Two equal rooms joined by two doors

The hard box 0 < x < 14, 0 < y < 9 has a thin hard wall at x = 7, open for 0 < y < 1 and 5 < y < 7. Bound the lowest levels of the continuum −∇².

Bounds, including those on the lowest level's shift, are rounded outwards (lower ones down, upper ones up). Gaps and the shift come from the printed numbers.

Without the wall, the first levels are 277π²/15876 = 0.1722 and 130π²/3969 = 0.323267. With the doors shut, the first is 130π²/3969 = 0.323267. At energy E, the mode sin qy with q = mπ/9 has κ = √(q² − E), and with unit value at the wall and zero at both ends, its slope drops there by D = 2κ coth 7κ.

Weinstein's method lowers the levels by relaxing ψ = 0 on the wall to the single condition ∫gψ dy = 0. Take g = 3 on (1.25, 4.75), 12 on (4.75, 5), 9 on (7, 7.25) and 2 on (7.25, 9), so that G = ∫g sin qy dy = [3 cos(5q/4) + 9 cos(19q/4) − 12 cos(5q) + 9 cos(7q) − 7 cos(29q/4) − 2 cos(9q)]/q. At E = 0.303:

m | κ | D | G | G²/D ≤
1 | 0.42562i | −5.200 | 13.917 | −37.24
2 | 0.4294 | 0.8630 | 2.163 | 5.43
3 | 0.8909 | 1.782 | 1.713 | 1.65
4 | 1.283 | 2.566 | −4.549 | 8.07
5 | 1.6563 | 3.313 | 4.098 | 5.07
6 | 2.021 | 4.042 | −2.306 | 1.32
7 | 2.3807 | 4.761 | −4.757 | 4.76
8 | 2.7377 | 5.475 | 2.031 | 0.76
9 | 3.093 | 6.186 | 0.466 | 0.04
10 | 3.447 | 6.894 | −3.121 | 1.42

The later terms add at most 8.26, for a total of at most −0.46. A negative total means that the constraint removes the one level below E, so λ₁ ≥ 0.303. From above, let ψ solve −∇²ψ = Eψ in each room. Across the doors it is piecewise linear, with 0 at the ends and 1 at 0.5, 6 at 5.5, 6 at 6 and 5 at 6.5. Its transform is F = [4 sin(q/2) − 2 sin(q) − 12 sin(5q) + 12 sin(11q/2) + 2 sin(6q) + 8 sin(13q/2) − 10 sin(7q)]/q². At E = 0.309:

m | κ | D | F | F²D ≤
1 | 0.432612i | −7.603 | 7.400 | −416.3
2 | 0.42236 | 0.8493 | −6.749 | 38.7
4 | 1.281 | 2.562 | 6.460 | 107.0
5 | 1.6544 | 3.309 | −4.771 | 75.4
7 | 2.3794 | 4.759 | 4.348 | 90.0
8 | 2.7366 | 5.473 | −2.2775 | 28.4
10 | 3.446 | 6.892 | 1.934 | 25.8
11 | 3.7993 | 7.599 | −0.192 | 0.3
13 | 4.5037 | 9.007 | 0.071 | 0.1
14 | 4.855 | 9.710 | 0.907 | 8.0

The modes that the table skips have F = 0. The later terms add at most 41.4, for a total of at most −1.2. This has the sign of ∫|∇ψ|² − Eψ², so λ₁ ≤ 0.309. With several functions of each kind the sums become matrices, whose negative eigenvalues count the levels. The first row below starts afresh, with a constant g on each piece of wall and a single hat function in each door, and later rows subdivide these, most finely near the wall's tips. Levels that the first row already fixes to within 0.05% are left out.

functions g, ψ | λ₁ | λ₃ | λ₅ | λ₁'s gap/shift | time
2, 2 | 0.289 to 0.312 | 0.610 to 0.675 | 0.798 to 0.875 | 139% | 0.1 s
10, 7 | 0.3055 to 0.3078 | 0.6651 to 0.6692 | 0.8502 to 0.8591 | 14% | 0.2 s
19, 14 | 0.30637 to 0.30694 | 0.6670 to 0.6680 | 0.8536 to 0.8559 | 3.4% | 0.2 s
36, 31 | 0.306625 to 0.306678 | 0.6674 to 0.6676 | 0.8546 to 0.8549 | 0.32% | 0.4 s

The shift of λ₁ from the shut room is 0.01658 to 0.01665, and the table divides by the first. This shift is also the splitting from the lowest odd state, since that ignores the doors.